Two-electron density-matrix bounds for the H₈⁻ cube at 2.5 Å, (9e, 8o)

The 8 protons form a cube with the edge 2.5 Å. H is the Coulomb Hamiltonian of 9 electrons in all 8 orbitals of STO-6G, taken as natural orbitals of the lowest ²B₂g. This finite model is defined by its integrals in double precision, and its lower bounds say nothing about the continuum.

Orbitals (D2h labels; main atomic weights):
1 (ag): σ; H1/H2/H7/H8 1s 60%, H3/H4/H5/H6 1s 40%
2 (b₃u), 3 (b₂u): σ
4 (b₁u): σ; H1/H2/H7/H8 1s 63%, H3/H4/H5/H6 1s 37%
5 (b₂g), 6 (b₃g): σ*
7 (ag): σ*; H3/H4/H5/H6 1s 60%, H1/H2/H7/H8 1s 40%
8 (b₁u): σ*; H3/H4/H5/H6 1s 63%, H1/H2/H7/H8 1s 37%

The determinant Φ with occupations |22221000⟩ and unpaired spins up lies at −2.8670 hartree. E is H's lowest doublet eigenvalue, in millihartree (mEh) from there, and −E will be called the correlation energy. How closely does each positivity condition bound E, and what does it forbid?

Energy bounds are rounded outwards (lower ones down, upper ones up). The gaps and percentages that follow come from the printed numbers, and are rounded down where marked ≥.

⟨H⟩ is linear in the one- and two-electron density matrices (the moments), so its minimum under conditions that every state obeys is a lower bound, here certified in interval arithmetic. The minimizing moments are called the optimum. With annihilators a, occupations n = a†a and their total N, ⟨B†B⟩ ≥ 0 for any linear combination B of monomials aa (D), a†a† (Q) or a†a (G). For aaa (T1) or a†aa (T2), the three-electron terms cancel in ⟨B†B + BB†⟩ ≥ 0. With S_z = S = 1/2, the sum rules are ⟨X(N↑ − 5)⟩ = ⟨X(N↓ − 4)⟩ = ⟨XS₊⟩ = 0 for X = 1 or a†a. They fix 10 ↑↑, 20 ↑↓ and 6 ↓↓ electron pairs, and 3, 12 and 6 hole pairs. The 480 distinct moments fill blocks of these sizes.
operators | Ag | B₁g | B₂g | B₃g | Au | B₁u | B₂u | B₃u
D, Q, ΔS_z = 0 | 12 | 4 | 8 | 8 | 4 | 12 | 8 | 8
D, Q, ΔS_z = ±1 | 2 | 2 | 4 | 4 | 2 | 6 | 4 | 4
G, ΔS_z = 0 | 24 | 8 | 16 | 16 | 8 | 24 | 16 | 16
G, ΔS_z = ±1 | 12 | 4 | 8 | 8 | 4 | 12 | 8 | 8
T1, ΔS_z = ±1/2 | 32 | 24 | 28 | 28 | 24 | 32 | 28 | 28
T1, ΔS_z = ±3/2 | 6 | 8 | 7 | 7 | 8 | 6 | 7 | 7
T2, ΔS_z = ±1/2 | 112 | 72 | 92 | 92 | 72 | 112 | 92 | 92
T2, ΔS_z = ±3/2 | 32 | 24 | 28 | 28 | 24 | 32 | 28 | 28

H couples Φ by V = 162 mEh to a function with occupations |22111110⟩ that lies Δ = 225 above it, so those two alone reach about Δ/2 − √(V² + Δ²/4) = −85. Full CI (294 ²B₂g functions) gives a state Ψ with the leading weights |22221000⟩ 0.157, |22111110⟩ 0.089, |12121101⟩ 0.058, |22021200⟩ 0.050, |12211011⟩ 0.035, |21220011⟩ 0.031 and occupations 1.598, 1.477, 1.354, 1.342, 1.033, 0.778, 0.751, 0.667. With such a weight, Φ may lie well above the Hartree–Fock determinant, which would make relative gaps look smaller. Another doublet has practically the same energy, so an optimum may resemble a mixture of states more than Ψ. Ψ proves E ≤ −672.6 and is numerically exact, so a lower bound's gap to that is its own slack. Among cheaper upper bounds, CISD (40 functions) gives −421, CISDT (123 functions) gives −519 and CISDTQ (231 functions) gives −637, with excitations counted by orbital occupations.

In the ladder, Pauli caps each spin orbital at one electron. An eigenvalue is the least value of a condition's mean square over B with coefficients of norm 1, and the last column has those below −10⁻⁵ of the next two conditions, at each optimum.
conditions | E ≥ | gap | gap over −E | seconds | eigenvalues
D | −3068 | 2395.4 | 356% | 0.1 | Q −1.0, G −4.7
D+Pauli | −3059 | 2386.4 | 355% | 0.1 | Q −0.77, G −4.4
DQ | −1650 | 977.4 | 145% | 0.2 | G −2.2, T1 −0.50
DG | −885 | 212.4 | 32% | 0.2 | Q −0.14, T1 −0.22
DQG | −753.1 | 80.5 | 12% | 0.2 | T1 −0.13, T2 −0.17
DQG+T1 | −705.0 | 32.4 | 4.8% | 0.4 | T2 −0.049
DQG+T2 | −703.0 | 30.4 | 4.5% | 1.7 | T1 −0.018
DQG+T1+T2 | −696.6 | 24.0 | 3.6% | 2.0 | –

D alone lets orbital 1 [σ] hold 2.24 electrons, and Pauli closes 0.4% of the D gap.

The D+Pauli optimum violates Q, for example on orbitals 1 [σ] and 7 [σ*]. For B = a†₁↑a†₇↑, B†B = (1−n₁↑)(1−n₇↑) = 1 − n₁↑ − n₇↑ + n₁↑n₇↑ has the mean 0.083 in Ψ, but −0.500 in that optimum. In all, Q closes 59% of the D+Pauli gap. Imposing this inequality alone gives E ≥ −3037, or 1.6% of the gain from Q. All of Q on these 2 orbitals gives E ≥ −3023, or 2.6% of that gain.

The DQ optimum violates G, for example on orbitals 2 [σ] and 5 [σ*]. For B = a†₂↓a₅↓, B†B = (1−n₂↓)n₅↓ = n₅↓ − n₂↓n₅↓ has the mean 0.121 in Ψ, but −1.000 in that optimum. In all, G closes 92% of the DQ gap. Imposing this inequality alone gains next to nothing. All of G on these 2 orbitals gains next to nothing.

The DG optimum violates Q, for example on orbitals 1 [σ] and 8 [σ*]. Take B₁ = a†₈↑a†₈↓ and B₂ = a†₁↑a†₁↓.
rounded mean of | Ψ | DG
B₁†B₁ = (1−n₈↑)(1−n₈↓) = 1 − n₈↑ − n₈↓ + n₈↑n₈↓ | 0.494 | 0.457
B₂†B₂ = (1−n₁↑)(1−n₁↓) = 1 − n₁↑ − n₁↓ + n₁↑n₁↓ | 0.047 | 0.062
B₁†B₂ = a₈↓a₈↑a†₁↑a†₁↓ = a†₁↑a†₁↓a₈↓a₈↑ | −0.096 | −0.251
In the last column the cross term's size exceeds the Cauchy–Schwarz limit √(0.457×0.062) = 0.168. For B = B₁ + 2B₂, ⟨B†B⟩ = 0.457 + 4×0.062 − 4×0.251 = −0.299, against 0.298 in Ψ. In all, Q closes 62% of the DG gap. Imposing this 2×2 block alone gains next to nothing. All of Q on these 2 orbitals gains next to nothing.

The DQG optimum violates T1, for example on orbitals 3, 4 [σ] and 6, 8 [σ*]. Take B₁ = a₆↓a₆↑a₃↓ and B₂ = a₈↑a₄↓a₃↓ (braces are anticommutators).
rounded mean of | Ψ | DQG
{B₁†, B₁} = n₃↓n₆↑n₆↓ + (1−n₃↓)(1−n₆↑)(1−n₆↓) = 1 − n₃↓ − n₆↑ − n₆↓ + n₃↓n₆↑ + n₃↓n₆↓ + n₆↑n₆↓ | 0.094 | 0.032
{B₂†, B₂} = n₃↓n₄↓n₈↑ + (1−n₃↓)(1−n₄↓)(1−n₈↑) | 0.214 | 0.005
{B₁†, B₂} = [n₃↓ + (1−n₃↓)]a†₆↑a†₆↓a₈↑a₄↓ = a†₆↑a†₆↓a₈↑a₄↓ | −0.037 | 0.059
In the last column the cross term's size exceeds the Cauchy–Schwarz limit √(0.032×0.005) = 0.013. For B = B₁ − B₂, ⟨B†B + BB†⟩ = 0.032 + 0.005 − 2×0.059 = −0.081, against 0.382 in Ψ. In all, T1 closes 60% of the DQG gap. Imposing this 2×2 block alone gains next to nothing. All of T1 on these 4 orbitals gains next to nothing.

The DQG optimum violates T2, for example on orbitals 2 [σ] and 6, 8 [σ*]. For B = a†₆↓a₈↑a₂↓, {B†, B} = n₂↓(1−n₆↓)n₈↑ + (1−n₂↓)n₆↓(1−n₈↑) = n₆↓ − n₂↓n₆↓ + n₂↓n₈↑ − n₆↓n₈↑ has the mean 0.158 in Ψ, but −0.056 in that optimum. In all, T2 closes 62% of the DQG gap. Imposing this inequality alone gains next to nothing. All of T2 on these 3 orbitals gives E ≥ −752.9, or 0.4% of the gain from T2.

The DQG+T1 optimum violates T2, for example on orbitals 1, 2, 4 [σ] and 5, 7 [σ*]. Take B₁ = a†₁↓a₇↑a₅↑, B₂ = a†₂↓a₅↑a₂↑, B₃ = a†₂↓a₇↑a₄↑ and B₄ = a†₁↓a₄↑a₂↑.
rounded mean of | Ψ | DQG+T1
{B₁†, B₁} = (1−n₁↓)n₅↑n₇↑ + n₁↓(1−n₅↑)(1−n₇↑) = n₁↓ − n₁↓n₅↑ − n₁↓n₇↑ + n₅↑n₇↑ | 0.1175 | 0.2466
{B₂†, B₂} = n₂↑(1−n₂↓)n₅↑ + (1−n₂↑)n₂↓(1−n₅↑) | 0.1276 | 0.1657
{B₃†, B₃} = (1−n₂↓)n₄↑n₇↑ + n₂↓(1−n₄↑)(1−n₇↑) | 0.1940 | 0.1230
{B₄†, B₄} = (1−n₁↓)n₂↑n₄↑ + n₁↓(1−n₂↑)(1−n₄↑) | 0.1321 | 0.0591
{B₁†, B₂} = [n₅↑ + (1−n₅↑)]a†₂↓a†₇↑a₂↑a₁↓ = a†₂↓a†₇↑a₂↑a₁↓ | 0.0036 | 0.0082
{B₁†, B₃} = −[n₇↑ + (1−n₇↑)]a†₂↓a†₅↑a₄↑a₁↓ = −a†₂↓a†₅↑a₄↑a₁↓ | −0.0458 | 0.0083
{B₁†, B₄} = [(1−n₁↓) + n₁↓]a†₅↑a†₇↑a₄↑a₂↑ = a†₅↑a†₇↑a₄↑a₂↑ | −0.0081 | −0.0652
{B₂†, B₃} = [(1−n₂↓) + n₂↓]a†₂↑a†₅↑a₇↑a₄↑ = a†₂↑a†₅↑a₇↑a₄↑ | 0.0002 | 0.0190
{B₂†, B₄} = −[n₂↑ + (1−n₂↑)]a†₁↓a†₅↑a₄↑a₂↓ = −a†₁↓a†₅↑a₄↑a₂↓ | −0.0328 | −0.0671
{B₃†, B₄} = −[n₄↑ + (1−n₄↑)]a†₁↓a†₇↑a₂↓a₂↑ = −a†₁↓a†₇↑a₂↓a₂↑ | 0.0197 | −0.0571
For B = B₁ + 2B₂ + 2B₃ + 5B₄, the last column gives ⟨B†B + BB†⟩ = 0.2466 + 4×0.1657 + 4×0.1230 + 25×0.0591 + 4×0.0082 + 4×0.0083 − 10×0.0652 + 8×0.0190 − 20×0.0671 − 20×0.0571 = −0.0391, against 4.1962 in Ψ. In all, T2 closes 26% of the DQG+T1 gap. Imposing this 4×4 block alone gains next to nothing. All of T2 on these 5 orbitals gains next to nothing.

The optima's moments, here and above, are uncertified. In this selection, n with no arrow counts both spins, and S is an orbital's spin.
rounded mean of | Ψ | DQG+T1+T2 | DQG+T1 | DQG | DQ
n₁ | 1.598 | 1.674 | 1.682 | 1.731 | 1.299
n₂ | 1.477 | 1.354 | 1.397 | 1.455 | 1.173
n₃ | 1.354 | 1.354 | 1.397 | 1.455 | 1.173
n₄ | 1.342 | 1.341 | 1.382 | 1.438 | 1.170
n₅ | 1.033 | 0.882 | 0.858 | 0.799 | 1.065
n₆ | 0.778 | 0.882 | 0.858 | 0.799 | 1.065
n₇ | 0.751 | 0.889 | 0.865 | 0.807 | 1.067
n₈ | 0.667 | 0.624 | 0.561 | 0.515 | 0.987
a†₆↑a†₆↓a₃↓a₃↑ | −0.235 | −0.173 | −0.182 | −0.175 | −0.585
a†₈↑a†₈↓a₂↓a₂↑ | −0.128 | −0.073 | −0.100 | −0.196 | 0.487
a†₇↑a†₇↓a₄↓a₄↑ | −0.121 | −0.116 | −0.118 | −0.026 | −0.398
S₃·S₄ | −0.088 | −0.031 | −0.024 | −0.040 | −0.307
S₆·S₇ | −0.082 | −0.035 | −0.017 | 0.014 | −0.255

So −696.6 ≤ E ≤ −672.6. CISD provably holds at least 421/753.1 ≥ 55.9% of the correlation energy by DQG, and 421/696.6 ≥ 60.4% by DQG+T1+T2.